Casimir bounds for Cr₆Ni₄ as a 10-site fragment of the body-centred cubic lattice

Sites 1, 3, 8, 10 are Ni²⁺ (s = 1); sites 2, 4, 5, 6, 7, 9 are Cr³⁺ (s = 3/2). H = Σ J Sᵢ·Sⱼ over 16 bonds (model values, cm⁻¹):
J = 20 on 2–4, 2–5, 2–6, 2–7, 4–9, 5–9, 6–9, 7–9
J = 16 on 1–4, 1–6, 3–5, 3–7, 4–8, 5–10, 6–8, 7–10
Bound E₀, the lowest of its 331,776 energies, by splitting H into solvable pieces.

Bounds are rounded outwards (lower ones down, upper ones up). Gaps, the slack and its shares come from the printed numbers.

If H is a sum of pieces, E₀ is at least the sum of their lowest eigenvalues. S(A) sums the spins on the sites A, so S(A)² = Σ s(s+1) + 2Σ Sᵢ·Sⱼ. Two such spins of sizes a and b, coupled to c (written a ⊗ b → c), have S(A)·S(B) = [c(c+1) − a(a+1) − b(b+1)]/2. Images are under the 64 symmetries generated by (2 9), (5 7), (3 10), (4 6) and (1 3)(4 5)(6 7)(8 10).

Minimizing each bond, E₀ ≥ −8×16×1×(3/2 + 1) − 8×20×(3/2)×(3/2 + 1) = −920. That would need S₂·S(4,5,6,7) = −4×3.75 = −15, below its minimum −10.5.

A star is a site with some of its neighbours. A linear program shares the couplings among stars:
  4 S₂·S(4,5,6,7) ≥ −4×(3/2)×(6 + 1) = −42; likewise S₉·S(4,5,6,7)
  16 S₄·S(1,2,8,9) ≥ −16×(3/2)×(5 + 1) = −144; likewise S₅·S(2,3,9,10), S₆·S(1,2,8,9) and S₇·S(2,3,9,10)
Pairs in several pieces get their full J: 16 + 4 = 20 on 2–4 (and pairs equivalent by symmetry). So E₀ ≥ −2×42 − 4×144 = −660. Bicliques such as S(2,9)·S(4,5,6,7) gain nothing.

Any state's mean energy bounds E₀ from above. A collinear state with 4, 5, 6, 7 down satisfies every bond and gives −8×45 − 8×24 = −552. In a coupled state Sᵢ acts as gᵢS(A) (projection theorem), with g = 1 at first. Joining A to B adds the energy K times the product S(A)·S(B), where K = Σ J gᵢgⱼ over the bonds between them:
  Align S(1,2,3,9,10) to 6: g = 1/6 for s = 1 and 1/4 for s = 3/2.
  Align S(4,6) to 3: g = 1/2.
  Align S(5,7) to 3: g = 1/2.
  S(1,2,3,9,10) with S(5,7), 6 ⊗ 3 → 3: product (12 − 42 − 12)/2 = −21, K = 4×20×(1/4)×(1/2) + 4×16×(1/6)×(1/2) = 46/3, energy −322; g scales by (42 − 21)/12 = 7/4 and −3/4.
  S(1,2,3,5,7,9,10) with S₈, 3 ⊗ 1 → 4: product (20 − 12 − 2)/2 = 3, K = 0, energy 0; g scales by (12 + 3)/20 = 3/4 and 1/4.
  S(1,2,3,5,7,8,9,10) with S(4,6), 4 ⊗ 3 → 1: product (2 − 20 − 12)/2 = −15, K = 2×16×(7/32)×(1/2) + 4×20×(21/64)×(1/2) + 2×16×(1/4)×(1/2) = 20.625, energy −309.375.
So E₀ ≤ −322 − 309.375 = −631.375, with S = 1.

method | certified E₀ | relative gap to −646.38
16 bonds | ≥ −920.00 | 42%
+ 70 stars | ≥ −660.00 | 2.1%
+ 31 bicliques | ≥ −660.00 | 2.1%
+ mixtures of S(A)², S(B)², S(A)·S(B) (0.2 s) | ≥ −660.00 | 2.1%
SDP, ⟨O†O⟩ ≥ 0 for O linear in the spins (9 moments, <0.1 s) | ≥ −950.55 | 47%
SDP, O quadratic (107 moments, 0.2 s) | ≥ −647.13 | 0.12%
collinear | ≤ −552.00 | 15%
coupled | ≤ −631.37 | 2.3%
matrix-product state (19 multiplets kept, S = 1, 1 s) | ≤ −646.38 | 0

Uncertified ⟨Sᵢ·Sⱼ⟩, averaged over images, in the matrix-product state (coupled state in brackets): −1.84 (−1.75) on 1–4, −2.57 (−2.54) on 2–4. The last split's slack, −646.38 + 660 = 13.62, divides among its pieces by how far their means in that state (from unrounded correlations) exceed their minima:
piece | mean | minimum | share with images
16 S₄·S(1,2,8,9) | −141.07 | −144 | 86%
4 S₂·S(4,5,6,7) | −41.06 | −42 | 14%